A renormalized lower bound for a spin-½ chain with XIZ, XYY and XZ terms

Each site n ∈ ℤ has a spin ½, with Pauli matrices Xₙ, Yₙ, Zₙ, and

H = Σₙ [−XₙZₙ₊₂ − XₙYₙ₊₁Yₙ₊₂ + XₙZₙ₊₁].

Bound the ground-state energy per site, e, by consistent marginals that a matrix-product tensor compresses.

Bounds are rounded outwards (lower ones down, upper ones up). Gaps come from the printed numbers.

Take the matrix-product state with A(↑) = [[3, −5], [5, 0]] and A(↓) = [[6, 2], [−2, −3]]. On the entries 11, 12, 22 of a symmetric M, its transfer map M → ΣAMAᵀ is [[45, −6, 29], [3, −47, −6], [29, 12, 9]], with leading eigenvalue 61.13. Contracting with the left and right fixed points [[0.643, 0.002], [0.002, 0.357]] and [[0.643, −0.002], [−0.002, 0.357]] (shown rounded) gives ⟨XₙZₙ₊₂⟩ = 0.3008, ⟨XₙYₙ₊₁Yₙ₊₂⟩ = 0.2756 and ⟨XₙZₙ₊₁⟩ = −0.5437, so e ≤ −1.120. Bond dimension χ = 48 gives e ≤ −1.209. The best product state found has −1.000, which puts the correlation energy at about 0.209. Gaps to −1.209, in brackets below, are fractions of that.

Minimizing the energy over density matrices of a window whose left and right marginals agree gives e ≥ −1.831 on 3 sites (298%), −1.388 on 4 (86%), −1.263 on 5 (26%), −1.250 on 6 (20%) and −1.224 on 7 (7.2%), the last in 2 s.

Beyond six sites, keep only ω = (1⊗W⊗1)ρ(1⊗W⊗1)ᵀ, of side 4χ², where W sends the inner spins to the product of their matrices: ↑↑ → [[−16, −15], [15, −25]], ↑↓ → [[28, 21], [30, 10]], ↓↑ → [[28, −30], [−21, 10]], ↓↓ → [[32, 6], [−6, 5]], and so on. If R and L multiply in one more spin's matrix on the right and on the left, the next length's ω′ ⪰ 0 has tr_right ω′ = (1⊗R)ω(1⊗R)ᵀ and tr_left ω′ = (L⊗1)ω(L⊗1)ᵀ. The true state meets all these conditions whatever the tensor, so each entry below is a lower bound on e. A column ends when it stalls, closes the gap or grows costly. No bound was obtained with χ = 4.

sites | side of ρ | the tensor above | a χ = 3 tensor with energy −1.154
8 | 256 | −1.238 (14%), 0.2 s | −1.231 (11%), 0.6 s
12 | 4096 | −1.237 (13%), 0.3 s | −1.228 (9.1%), 2 s
16 | 65536 | −1.237 (13%), 0.5 s | −1.228 (9.1%), 2 s

With χ = 2 or 3, compression by these tensors does no better than seven full sites. A random χ = 2 tensor gives −1.249 (19%) on 12 sites. Altogether −1.224 ≤ e ≤ −1.209. The lower bound comes from the uncompressed window of seven sites, and the upper from the state with χ = 48, by separate certificates that are not printed.

uncertified mean | optimum on 16 sites, χ = 3 | a trial state of large χ
XₙZₙ₊₂ | 0.4694 | 0.4576
XₙYₙ₊₁Yₙ₊₂ | 0.2808 | 0.2533
XₙZₙ₊₁ | −0.4771 | −0.4984